Free energy of the Ising antiferromagnet in a field on the triangle-centred kagome lattice

The infinite triangle-centred kagome lattice has sites A to E in each cell (x,y). The bonds are A–B, A–C(−1,0), A–E(0,−1), B–C, B–C(−1,0), B–D, B–E, B–E(0,−1), C–D, C–E, C–E(1,−1), D–E and their translates, where a bare letter means cell 0. Each site has a spin + or −, and δᵢⱼ is 1 for equal spins and 0 otherwise, while uᵢ is 1 for + and 0 for −. The Boltzmann weight has a factor (3/4)^δᵢⱼ for each bond and 3^uᵢ for each site. Up to a shift of the energy's zero, that is H = −ΣJσᵢσⱼ − hΣσᵢ with βJ = −0.144 and βh = 0.549. Z sums these weights on a box of N sites with free boundaries. Bound p = lim (ln Z)/N, which is −βf per site.

Bounds are rounded outwards (lower ones down, upper ones up). Gaps and percentages come from the printed numbers.

Give the states +, − independent probabilities (5/7, 2/7) on A and D; (5/8, 3/8) on B, C and E. By Gibbs–Bogoliubov, p is at least any state's entropy plus its mean log weight, here 0.63625 + 1.30179 ln(3/4) + (37/56) ln 3, so p ≥ 0.9876.

Order the sites by y, then x, then letter, and write the weight as a product of one factor W per site, which depends on that site and on a few earlier ones, its shield. Summing over the last site turns its W into a number R(shield), and so on backwards, so each site multiplies Z by between min R and max R. Moving a positive factor from some sites in one W to their translates in another leaves p unchanged, and can make R more even. Each site is numbered 0, and its shield 1, 2, … is the first k of its list, but always includes those before the semicolon, with which it interacts.
A: C(−1,0), E(0,−1); E(1,−1), E(−1,0), E(2,−1), E(−2,0), E(3,−1), E(−3,0)
B: A, C(−1,0), E(0,−1); E(1,−1), E(−1,0), E(2,−1), E(−2,0), E(3,−1)
C: B, E(1,−1); E(2,−1), E(−1,0), E(3,−1), E(−2,0), E(4,−1), E(−3,0)
D: C, B; E(−1,0), E(2,−1), E(−2,0), E(1,−1), E(3,−1), E(−3,0)
E: D, C, B; E(−1,0), E(2,−1), E(−2,0), E(1,−1), E(3,−1)

With nothing moved, only the sites that interact with site 0 matter.
A: W = (3/4)^(δ₀₁ + δ₀₂) · 3^u₀, so R(++) = 27/16 + 1 = 43/16, R(+−) = R(−+) = 9/4 + 3/4 = 3, R(−−) = 3 + 9/16 = 57/16.
B: W = (3/4)^(δ₀₁ + δ₀₂ + δ₀₃) · 3^u₀, so R(+++) = 81/64 + 1 = 145/64, R(++−) = R(+−+) = R(−++) = 27/16 + 3/4 = 39/16, R(+−−) = R(−+−) = R(−−+) = 9/4 + 9/16 = 45/16, R(−−−) = 3 + 27/64 = 219/64.
C: W = (3/4)^(δ₀₁ + δ₀₂) · 3^u₀, so R(++) = 27/16 + 1 = 43/16, R(+−) = R(−+) = 9/4 + 3/4 = 3, R(−−) = 3 + 9/16 = 57/16.
D: W = (3/4)^(δ₀₁ + δ₀₂) · 3^u₀, so R(++) = 27/16 + 1 = 43/16, R(+−) = R(−+) = 9/4 + 3/4 = 3, R(−−) = 3 + 9/16 = 57/16.
E: W = (3/4)^(δ₀₁ + δ₀₂ + δ₀₃) · 3^u₀, so R(+++) = 81/64 + 1 = 145/64, R(++−) = R(+−+) = R(−++) = 27/16 + 3/4 = 39/16, R(+−−) = R(−+−) = R(−−+) = 9/4 + 9/16 = 45/16, R(−−−) = 3 + 27/64 = 219/64.
Hence 43/16 × 145/64 × 43/16 × 43/16 × 145/64 ≤ e^(5p) ≤ 57/16 × 219/64 × 57/16 × 57/16 × 219/64, and 0.920 ≤ p ≤ 1.255.

At k = 2, move factors from 1 of A to 0 of C; 2 of A to 0 of E; 1 of B to 0 of A; 2 of B to 0 of C; 3 of B to 0 of E; 2 of D to 0 of B; 1 of D to 0 of C; 2 of E to 0 of C and 1 of E to 0 of D.
A: W = (3/4)^(δ₀₁ + δ₀₂) · 3^u₀ · (8/7)^(−u₀ + u₁ + u₂), so R(++) = 27/14 + 64/49 = 317/98, R(+−) = R(−+) = 9/4 + 6/7 = 87/28, R(−−) = 21/8 + 9/16 = 51/16.
B: W = (3/4)^(δ₀₁ + δ₀₂ + δ₀₃) · 3^u₀ · (8/7)^(−u₀ + u₁ + u₂ + u₃), so R(+++) = 81/49 + 512/343 = 1079/343, R(++−) = R(+−+) = R(−++) = 27/14 + 48/49 = 285/98, R(+−−) = R(−+−) = R(−−+) = 9/4 + 9/14 = 81/28, R(−−−) = 21/8 + 27/64 = 195/64.
C: W = (3/4)^(δ₀₁ + δ₀₂) · 3^u₀ · (7/8)^(3u₀) · (5/6)^u₀, so R(++) = 0.942 + 1 = 1.942, R(+−) = R(−+) = 1.256 + 0.750 = 2.006, R(−−) = 1.6748 + 0.5625 ≈ 2.237.
D: W = (3/4)^(δ₀₁ + δ₀₂) · 3^u₀ · (8/7)^(u₁ + u₂) · (8/9)^u₀, so R(++) = 96/49 + 64/49 = 160/49, R(+−) = R(−+) = 16/7 + 6/7 = 22/7, R(−−) = 8/3 + 9/16 = 155/48.
E: W = (3/4)^(δ₀₁ + δ₀₂ + δ₀₃) · 3^u₀ · (7/8)^(2u₀) · (6/5)^u₂ · (9/8)^u₁, so R(+++) = 2.658, R(++−) = 1.744 + 1.013 = 2.757, R(+−+) = 2.297, R(+−−) = 2.571, R(−++) = 2.450, R(−+−) = 2.742, R(−−+) = 1.7227 + 0.5625 ≈ 2.285, R(−−−) = 2.719.
Hence, rounding outwards, 87/28 × 81/28 × 1.942 × 22/7 × 2.285 ≤ e^(5p) ≤ 317/98 × 1079/343 × 2.238 × 160/49 × 2.757, and 0.966 ≤ p ≤ 1.065.

Next, arbitrary moved factors are optimized for each side separately, the lower one by a local search. The upper bound is then the Markov entropy decomposition, which replaces the entropy per site by that of a site given its shield. Gaps are relative to Δ = p − 0.8972, the gain over uniformly random states, which is 0.108 at the midpoint of the best bounds.
k | shield states | p ≥ | p ≤ | gap/Δ | time
2 | 28 | 1.0036 | 1.0071 | 3.2% | 0.2 s
3 | 40 | 1.0036 | 1.0071 | 3.2% | 0.2 s
4 | 80 | 1.004862 | 1.004938 | 0.070% | 0.2 s
5 | 160 | 1.004875 | 1.004919 | 0.041% | 0.3 s
6 | 320 | 1.0048896 | 1.0048948 | 0.0048% | 0.7 s
7 | 640 | 1.00489238 | 1.00489294 | 0.00052% | 1 s
8 | 1,280 | 1.004892580 | 1.004892633 | 4.9×10⁻⁵% | 6 s

The Bethe approximation, 1.0079, lies 2.8% of Δ above the best upper bound. At k = 6, the upper bound is 1.255 with nothing moved, 1.0349 with one-site factors, 1.005036 with pairs, 1.0048963 with triples and 1.0048948 with four-site factors, as with all factors.

The local distribution that attains the k = 8 upper bound has, uncertified, ⟨δᵢⱼ⟩ = 0.497 and ⟨uᵢ⟩ = 0.657, against 0.542 and 0.661 in the product state. With the weight 3^(uᵢ) changed to w^(uᵢ), w = 500/167 gives p ≤ 1.003580932 and w = 1503/500 gives p ≤ 1.006204876. As p is convex in ln w, with slope ⟨uᵢ⟩, chords to p ≥ 1.004892580 prove 0.65647 ≤ ⟨uᵢ⟩ ≤ 0.65681, averaged over sites.